# A lower bound for every wave function made of electron pairs in fixed orbitals: 4 electrons in 4 orbitals of Mn(OH)H₅⁻

Mn(OH)H₅⁻, octahedral at the metal. Its heavy atoms lie in the xy plane. Bond lengths in Å: Mn–H4, Mn–H7, Mn–H8 1.67. We keep 4 electrons in 4 delocalized RHF/def2-SVP orbitals, named by their main parts, and freeze the other 36. Filled in the mean field: 1 = σ(Mn–H7) + σ(Mn–H8), 2 = σ(Mn–H7) − σ(Mn–H8). Empty: 3 = dyz(Mn), 4 = dz²(Mn) + s(H4) − s(H7) − s(H8). Only h_pp and the Coulomb and exchange integrals are kept, as no others matter below.

H = Σ h_pq E_pq + ½ Σ (pq|rs) (E_pq E_rs − δ_qr E_ps), where E_pq = a†_p↑ a_q↑ + a†_p↓ a_q↓. It is defined by these rounded integrals, in units of 5 millihartree, with h_pq = h_qp and (pq|rs) = (qp|rs) = (rs|pq). Any others are zero.
h11 = −258, h22 = −219, h33 = −246, h44 = −194
(11|11) = 80, (11|22) = 69, (11|33) = 93, (11|44) = 80, (22|22) = 72, (22|33) = 63, (22|44) = 69, (33|33) = 162, (33|44) = 100, (44|44) = 86
(12|12) = 26, (13|13) = 3, (14|14) = 20, (23|23) = 2, (24|24) = 19, (34|34) = 2

Proved bounds are rounded outwards, the gaps between them come from the printed numbers, and a number after “at most” is rounded up. Means, estimates and other approximate numbers below are rounded one at a time, so a list of them can miss its exact total in the last digit, and one that shows as zero may just be small.

Let E be the lowest energy of 4 electrons among states in which each of these orbitals is either empty or doubly occupied (seniority zero). They include perfect pairing, the antisymmetrized geminal power and pair coupled cluster in these orbitals, so a lower bound on E limits the expectation value of H in any of those wave functions.

## Pairs as hard-core bosons

Let b_p = a_p↓ a_p↑ and N_p = b_p†b_p, which is 0 or 1. The b of different orbitals commute, and b_p b_p† = 1 − N_p. On these states
H = Σ_p (2 h_pp + (pp|pp)) N_p + Σ_{p<q} (4 (pp|qq) − 2 K_pq) N_p N_q + Σ_{p<q} K_pq (b_p†b_q + b_q†b_p),
with K_pq = (pq|pq). Count departures from the mean-field state Φ by x_i = 1 − N_i for its filled orbitals and x_a = N_a for its empty ones. Then the first two sums are
D = −578 + 212 x1 + 142 x2 + 284 x3 + 216 x4 + 224 x1x2 − 366 x1x3 − 280 x1x4 − 248 x2x3 − 238 x2x4 + 396 x3x4

## A trial state

Moving a pair from i to a raises D by some Δ. If that were the only excitation, it would have the amplitude −t, with t = K/(Δ/2 + √(Δ²/4 + K²)), and would lower the energy by K t. These are the main ones.

| i → a | K | Δ | t | K t |
| --- | --- | --- | --- | --- |
| 1 → 3 | 3 | 130 | 0.023 | 0.07 |
| 1 → 4 | 20 | 148 | 0.133 | 2.66 |
| 2 → 3 | 2 | 178 | 0.011 | 0.02 |
| 2 → 4 | 19 | 120 | 0.1546 | 2.94 |

Tuning the amplitudes numerically for the lowest energy gives
ψ = exp(−0.02 b3†b1 − 0.11 b4†b1 − 0.01 b3†b2 − 0.13 b4†b2) Φ.
Summing exactly over its 6 configurations gives ⟨x⟩ ≈ (0.012, 0.017, 0.000, 0.028). D has the mean −574.21 and the hops −8.49, both rounded up, so E ≤ −582.70.

## A nearly linear bound on D

The squares will need a positive multiple of each x, so first get rid of most of D's products. They are large, but they are nearly those of the square of the total charge. With y_i = −x_i and y_a = x_a, the sum Σ y is zero, so we may subtract (Σ λ_p y_p)(Σ y). That takes λ_p + λ_q from the coefficient of each y_p y_q, and λ_p from that of x_p, as x² = x. If every y_p y_q had the same coefficient, taking each λ to be half of it would remove them all. In general we tune the λ numerically for the best final bound, together with the bounds on the products that remain. That tuning allows the square of any combination of the b, or of the b†, and not only the simpler squares in the next section. Tuning the λ, with general squares and nothing rounded, reaches a lower bound of about −582.77 (computed, not proved). With
λ = (139, 77, 227, 161),
D = −578 + 73 x1 + 65 x2 + 57 x3 + 55 x4 + 8 x1x2 + 20 x1x4 + 56 x2x3 + 8 x3x4
Keep each positive product k_ia x_i x_a whose filled and empty orbitals are joined by a hop, and drop the other positive products.
That leaves
D ≥ −578 + 73 x1 + 65 x2 + 57 x3 + 55 x4 + 20 x1x4 + 56 x2x3

## Squares that vanish to first order

To first order in its amplitudes, a state like ψ is annihilated by B_i = b_i† + Σ_a t_ia b_a† and by B_a = b_a + Σ_i t_ia b_i. Subtract Σ z_p B_p†B_p from H. Subtract the square of b_i†b_a + t_ia too, with the weight k_ia, which uses up a kept product and costs k_ia t_ia². That removes the hop between i and a exactly if t_ia = K_ia/(z_i + z_a + k_ia). The squares of the B also contain z_p x_p + r_p (1 − x_p), where r_p = Σ_q z_q t_pq², which we round up, and the r are what lowers the bound. A hop c between two filled or two empty orbitals becomes a square when |c| (x_p + x_q) is added, so that is taken from the x too. The z should be as large as all this allows. Subtracting μ Σ y trades the filled orbitals' coefficients against the empty ones'. The numerically tuned value μ = 7 leaves room for
z = (56.7, 49.3, 48.4, 49.5)
B1 = b1† + (3/105.1) b3† + (20/126.2) b4†
B2 = b2† + (2/153.7) b3† + (19/98.8) b4†
B3 = b3 + (3/105.1) b1 + (2/153.7) b2
B4 = b4 + (20/126.2) b1 + (19/98.8) b2

The squares' cross terms also change the hops between two filled or two empty orbitals, to c = K_pq − Σ_s z_s t_ps t_qs. The table below adds up their unrounded sizes for each orbital, and rounds up. The c are about
24.47 for 1–2, 1.62 for 3–4

| orbital | coefficient of x, with μ | z | r | sizes of its leftover hops | what is left |
| --- | --- | --- | --- | --- | --- |
| 1 | 80 | 56.7 | 1.283 | 24.48 | 0.103 |
| 2 | 72 | 49.3 | 1.839 | 24.48 | 0.059 |
| 3 | 50 | 48.4 | 0.055 | 1.63 | 0.025 |
| 4 | 48 | 49.5 | 3.248 | 1.63 | 0.118 |

No leftover is negative. The terms k t² add up to at most 0.512. Hence E ≥ −578 − 1.283 − 1.839 − 0.055 − 3.248 − 0.512 = −584.937.

The lower bound is at most 2.24 below the upper bound. Evaluating each nonnegative part in ψ shows where that slack lies.

| part | slack |
| --- | --- |
| the squares for the filled orbitals | 0.32 |
| the squares for the empty orbitals | 0.39 |
| the squares for the leftover hops | 1.45 |
| the squares of the b_i†b_a + t | 0.06 |
| the products that were dropped or bounded | 0.00 |
| the leftover terms in x, and rounding | 0.01 |
| rounding of the total and of the rows above | 0.01 |

## Putting the other hops to work

A hop K between two filled or two empty orbitals was paid for by the plain square of b_p + b_q or its adjoint, which doesn't vanish on ψ. Use the square of B_p + B_q instead. It pays for part of the main hops as well, and should win back up to about K Σ_s (t_ps + t_qs)².

| hop | K | estimated gain |
| --- | --- | --- |
| 1–2 | 26 | 3.24 |
| 3–4 | 2 | 0.15 |

Do this for 1–2, and skip any hop whose estimate is under 5% of the largest. So subtract Σ Z_pq B_p†B_q, where the matrix Z has z on its diagonal and these K off it, and is positive definite. The amplitudes must now solve Σ_j Z_ij t_ja + Σ_b t_ib Z_ba + k_ia t_ia = K_ia, and r_p = Σ t_pq Z_qs t_sp. With μ = −5, take
z = (67.8, 60.1, 60.3, 60.9)
B1 = b1† + 0.0218 b3† + 0.1112 b4†
B2 = b2† + 0.0081 b3† + 0.1331 b4†
B3 = b3 + 0.0218 b1 + 0.0081 b2
B4 = b4 + 0.1112 b1 + 0.1331 b2

The squares' cross terms also change the hops between two filled or two empty orbitals, to c = K_pq − Z_pq − Σ t_ps Z_su t_uq. The table below adds up their unrounded sizes for each orbital, and rounds up. The c are about
−0.91 for 1–2, 1.67 for 3–4

| orbital | coefficient of x, with μ | z | r | sizes of its leftover hops | what is left |
| --- | --- | --- | --- | --- | --- |
| 1 | 68 | 67.8 | 0.782 | 0.92 | 0.062 |
| 2 | 60 | 60.1 | 1.083 | 0.92 | 0.063 |
| 3 | 62 | 60.3 | 0.046 | 1.68 | 0.066 |
| 4 | 60 | 60.9 | 2.673 | 1.68 | 0.093 |

No leftover is negative. Rounding the amplitudes leaves hops between filled and empty orbitals whose sizes add up to at most 0.016. The terms k t² add up to at most 0.251. Hence E ≥ −578 − 0.782 − 1.083 − 0.046 − 2.673 − 0.016 − 0.251 = −582.851.

The lower bound is at most 0.16 below the upper bound. Evaluating each nonnegative part in ψ shows where that slack lies.

| part | slack |
| --- | --- |
| the squares for the filled orbitals | 0.00 |
| the squares for the empty orbitals | 0.05 |
| the squares for the leftover hops | 0.06 |
| the squares of the b_i†b_a + t | 0.01 |
| the products that were dropped or bounded | 0.00 |
| the leftover terms in x, and rounding | 0.02 |
| rounding of the total and of the rows above | 0.02 |

## Result

So, rounding outwards, −582.86 ≤ E ≤ −582.70 is proved for this Hamiltonian. The window is 0.16 wide (about 0.80 millihartree), against the 4.7 by which the upper bound lies below the mean-field determinant. Diagonalizing in floating point gives E ≈ −582.71, which isn't part of the proof.

# The same method for two O–O σ bonds and three lone pairs of cyclic ozone

Cyclic ozone (O₃, SMILES O1OO1, with its heavy atoms numbered from the left). Bond lengths in Å: O2–O3, O1–O3 1.37. We keep 10 electrons in 7 localized RHF/def2-SVP orbitals, and freeze the other 14. Filled in the mean field: 1 = s(O3), 2 = σ(O1–O3), 3 = σ(O2–O3), 4 = p(O2), 5 = p(O3). Empty: 6 = σ*(O2–O3), 7 = σ*(O1–O3). Only h_pp and the Coulomb and exchange integrals are kept, as no others matter below.

H = Σ h_pq E_pq + ½ Σ (pq|rs) (E_pq E_rs − δ_qr E_ps), where E_pq = a†_p↑ a_q↑ + a†_p↓ a_q↓. It is defined by these rounded integrals, in units of 10 millihartree, with h_pq = h_qp and (pq|rs) = (qp|rs) = (rs|pq). Any others are zero.
h11 = −612, h22 = −574, h33 = −617, h44 = −470, h55 = −590, h66 = −535, h77 = −489
(11|11) = 87, (11|22) = 55, (11|33) = 55, (11|44) = 32, (11|55) = 77, (11|66) = 58, (11|77) = 58, (22|22) = 77, (22|33) = 51, (22|44) = 36, (22|55) = 59, (22|66) = 51, (22|77) = 72, (33|33) = 77, (33|44) = 59, (33|55) = 59, (33|66) = 71, (33|77) = 51, (44|44) = 83, (44|55) = 35, (44|66) = 60, (44|77) = 35, (55|55) = 83, (55|66) = 60, (55|77) = 60, (66|66) = 71, (66|77) = 51, (77|77) = 71
(12|12) = 5, (13|13) = 5, (15|15) = 14, (16|16) = 7, (17|17) = 7, (23|23) = 2, (25|25) = 3, (26|26) = 2, (27|27) = 22, (34|34) = 3, (35|35) = 3, (36|36) = 22, (37|37) = 2, (46|46) = 3, (56|56) = 3, (57|57) = 3, (67|67) = 2

Let E be the lowest energy of 10 electrons among states in which each of these orbitals is either empty or doubly occupied (seniority zero).

## Pairs as hard-core bosons

On these states
H = Σ_p (2 h_pp + (pp|pp)) N_p + Σ_{p<q} (4 (pp|qq) − 2 K_pq) N_p N_q + Σ_{p<q} K_pq (b_p†b_q + b_q†b_p),
with K_pq = (pq|pq). Count departures from the mean-field state Φ by x_i = 1 − N_i for its filled orbitals and x_a = N_a for its empty ones. Then the first two sums are
D = −3317 + 309 x1 + 287 x2 + 287 x3 + 215 x4 + 217 x5 + 127 x6 + 129 x7 + 210 x1x2 + 210 x1x3 + 128 x1x4 + 280 x1x5 − 218 x1x6 − 218 x1x7 + 200 x2x3 + 144 x2x4 + 230 x2x5 − 200 x2x6 − 244 x2x7 + 230 x3x4 + 230 x3x5 − 240 x3x6 − 200 x3x7 + 140 x4x5 − 234 x4x6 − 140 x4x7 − 234 x5x6 − 234 x5x7 + 200 x6x7

## A trial state

| i → a | K | Δ | t | K t |
| --- | --- | --- | --- | --- |
| 1 → 6 | 7 | 218 | 0.032 | 0.22 |
| 1 → 7 | 7 | 220 | 0.032 | 0.22 |
| 2 → 6 | 2 | 214 | 0.009 | 0.02 |
| 2 → 7 | 22 | 172 | 0.126 | 2.77 |
| 3 → 6 | 22 | 174 | 0.1245 | 2.74 |
| 3 → 7 | 2 | 216 | 0.009 | 0.02 |
| 4 → 6 | 3 | 108 | 0.028 | 0.08 |
| 5 → 6 | 3 | 110 | 0.027 | 0.08 |
| 5 → 7 | 3 | 112 | 0.027 | 0.08 |

Tuning the amplitudes numerically for the lowest energy gives
ψ = exp(−0.03 b6†b1 − 0.03 b7†b1 − 0.01 b6†b2 − 0.12 b7†b2 − 0.12 b6†b3 − 0.01 b7†b3 − 0.02 b6†b4 − 0.02 b6†b5 − 0.02 b7†b5) Φ.
Summing exactly over its 20 configurations gives ⟨x⟩ ≈ (0.002, 0.014, 0.014, 0.000, 0.001, 0.016, 0.016). D has the mean −3311.534 and the hops −11.479, both rounded up, so E ≤ −3323.01.

## A nearly linear bound on D

With y_i = −x_i and y_a = x_a, the sum Σ y is zero, so we may subtract (Σ λ_p y_p)(Σ y). Tuning the λ, with general squares and nothing rounded, reaches a lower bound of about −3323.08 (computed, not proved). With
λ = (109, 101, 99, 19, 129, 99, 101),
D = −3317 + 200 x1 + 186 x2 + 188 x3 + 196 x4 + 88 x5 + 28 x6 + 28 x7 + 2 x1x3 + 42 x1x5 − 10 x1x6 − 8 x1x7 + 24 x2x4 − 42 x2x7 + 112 x3x4 + 2 x3x5 − 42 x3x6 − 8 x4x5 − 116 x4x6 − 20 x4x7 − 6 x5x6 − 4 x5x7
Drop the positive products. Bound each negative one by its own x, using x_p (1 − x_q) ≥ 0:
−10 x1x6 ≥ −10 x1, −8 x1x7 ≥ −8 x1, −42 x2x7 ≥ −42 x2, −42 x3x6 ≥ −42 x3, −8 x4x5 ≥ −8 x5, −116 x4x6 ≥ −116 x4, −20 x4x7 ≥ −20 x4, −6 x5x6 ≥ −6 x5, −4 x5x7 ≥ −4 x5
That leaves
D ≥ −3317 + 182 x1 + 144 x2 + 146 x3 + 60 x4 + 70 x5 + 28 x6 + 28 x7

## Squares that vanish to first order

Subtract Σ z_p B_p†B_p from H. That removes the hop between i and a exactly if t_ia = K_ia/(z_i + z_a). The numerically tuned value μ = −11 leaves room for
z = (147.5, 124.2, 123.4, 46, 39.5, 40.1, 40.1)
B1 = b1† + (7/187.6) b6† + (7/187.6) b7†
B2 = b2† + (2/164.3) b6† + (22/164.3) b7†
B3 = b3† + (22/163.5) b6† + (2/163.5) b7†
B4 = b4† + (3/86.1) b6†
B5 = b5† + (3/79.6) b6† + (3/79.6) b7†
B6 = b6 + (7/187.6) b1 + (2/164.3) b2 + (22/163.5) b3 + (3/86.1) b4 + (3/79.6) b5
B7 = b7 + (7/187.6) b1 + (22/164.3) b2 + (2/163.5) b3 + (3/79.6) b5

The squares' cross terms also change the hops between two filled or two empty orbitals, to c = K_pq − Σ_s z_s t_ps t_qs. The table below adds up their unrounded sizes for each orbital, and rounds up. The c are about
4.78 for 1–2, 4.78 for 1–3, −0.05 for 1–4, 13.89 for 1–5, 1.87 for 2–3, −0.02 for 2–4, 2.78 for 2–5, 2.81 for 3–4, 2.78 for 3–5, −0.05 for 4–5, 1.33 for 6–7

| orbital | coefficient of x, with μ | z | r | sizes of its leftover hops | what is left |
| --- | --- | --- | --- | --- | --- |
| 1 | 171 | 147.5 | 0.112 | 23.51 | 0.102 |
| 2 | 133 | 124.2 | 0.725 | 9.45 | 0.075 |
| 3 | 135 | 123.4 | 0.733 | 12.24 | 0.093 |
| 4 | 49 | 46 | 0.049 | 2.94 | 0.109 |
| 5 | 59 | 39.5 | 0.114 | 19.5 | 0.114 |
| 6 | 39 | 40.1 | 2.57 | 1.34 | 0.13 |
| 7 | 39 | 40.1 | 2.507 | 1.34 | 0.067 |

No leftover is negative. Hence E ≥ −3317 − 0.112 − 0.725 − 0.733 − 0.049 − 0.114 − 2.57 − 2.507 = −3323.81.

The lower bound is at most 0.80 below the upper bound.

| part | slack |
| --- | --- |
| the squares for the filled orbitals | 0.10 |
| the squares for the empty orbitals | 0.07 |
| the squares for the leftover hops | 0.58 |
| the products that were dropped or bounded | 0.04 |
| the leftover terms in x, and rounding | 0.01 |

## Putting the other hops to work

A hop K between two filled or two empty orbitals was paid for by the plain square of b_p + b_q or its adjoint, which doesn't vanish on ψ. Use the square of B_p + B_q instead.

| hop | K | estimated gain |
| --- | --- | --- |
| 1–2 | 5 | 0.16 |
| 1–3 | 5 | 0.16 |
| 1–5 | 14 | 0.16 |
| 2–3 | 2 | 0.09 |
| 2–5 | 3 | 0.10 |
| 3–4 | 3 | 0.09 |
| 3–5 | 3 | 0.10 |
| 6–7 | 2 | 0.11 |

Do this for 1–2, 1–3, 1–5, 2–3, 2–5, 3–4, 3–5 and 6–7. So subtract Σ Z_pq B_p†B_q, where the matrix Z has z on its diagonal and these K off it, and is positive definite. The amplitudes must now solve Σ_j Z_ij t_ja + Σ_b t_ib Z_ba = K_ia, and r_p = Σ t_pq Z_qs t_sp. With μ = −15, take
z = (166.5, 129.2, 131, 44.7, 54.6, 44.7, 44.7)
B1 = b1† + 0.0283 b6† + 0.0283 b7†
B2 = b2† + 0.0075 b6† + 0.1251 b7†
B3 = b3† + 0.1234 b6† + 0.0074 b7†
B4 = b4† + 0.0294 b6† − 0.0009 b7†
B5 = b5† + 0.0218 b6† + 0.0218 b7†
B6 = b6 + 0.0283 b1 + 0.0075 b2 + 0.1234 b3 + 0.0294 b4 + 0.0218 b5
B7 = b7 + 0.0283 b1 + 0.1251 b2 + 0.0074 b3 − 0.0009 b4 + 0.0218 b5

The squares' cross terms also change the hops between two filled or two empty orbitals, to c = K_pq − Z_pq − Σ t_ps Z_su t_uq. The table below adds up their unrounded sizes for each orbital, and rounds up. The c are about
−0.18 for 1–2, −0.17 for 1–3, −0.04 for 1–4, −0.06 for 1–5, −0.11 for 2–3, −0.01 for 2–4, −0.13 for 2–5, −0.16 for 3–4, −0.13 for 3–5, −0.03 for 4–5, −0.50 for 6–7

| orbital | coefficient of x, with μ | z | r | sizes of its leftover hops | what is left |
| --- | --- | --- | --- | --- | --- |
| 1 | 167 | 166.5 | 0.075 | 0.45 | 0.125 |
| 2 | 129 | 129.2 | 0.706 | 0.44 | 0.066 |
| 3 | 131 | 131 | 0.687 | 0.59 | 0.097 |
| 4 | 45 | 44.7 | 0.039 | 0.25 | 0.089 |
| 5 | 55 | 54.6 | 0.045 | 0.36 | 0.085 |
| 6 | 43 | 44.7 | 2.297 | 0.51 | 0.087 |
| 7 | 43 | 44.7 | 2.265 | 0.51 | 0.055 |

No leftover is negative. Rounding the amplitudes leaves hops between filled and empty orbitals whose sizes add up to at most 0.041. Hence E ≥ −3317 − 0.075 − 0.706 − 0.687 − 0.039 − 0.045 − 2.297 − 2.265 − 0.041 = −3323.155.

The lower bound is at most 0.15 below the upper bound.

| part | slack |
| --- | --- |
| the squares for the filled orbitals | 0.01 |
| the squares for the empty orbitals | 0.02 |
| the squares for the leftover hops | 0.02 |
| the products that were dropped or bounded | 0.04 |
| the leftover terms in x, and rounding | 0.05 |
| rounding of the total and of the rows above | 0.01 |

## Testing a natural-orbital functional

Piris's functional PNOF7 prescribes the means of x_p x_q and b_p†b_q directly, without a wave function. Pair the orbitals as 2–7 and 3–6, and let φ_p = √(⟨x_p⟩(1 − ⟨x_p⟩)). The two orbitals of a pair are excited together, with ⟨b_i†b_a⟩ = −φ_i. Orbitals of different pairs are excited independently, and yet have ⟨b_p†b_q⟩ = −φ_p φ_q. With ⟨x⟩ = 0.017 and 0.017 for the pairs, which is near its minimum, and 0 for any other orbital, its energy is about −3322.76. That is above the proved bound, so this test doesn't rule these means out.

## Result

So, rounding outwards, −3323.16 ≤ E ≤ −3323.01 is proved for this Hamiltonian. The window is 0.15 wide (about 1.5 millihartree), against the 6.01 by which the upper bound lies below the mean-field determinant. Diagonalizing in floating point gives E ≈ −3323.03, which isn't part of the proof.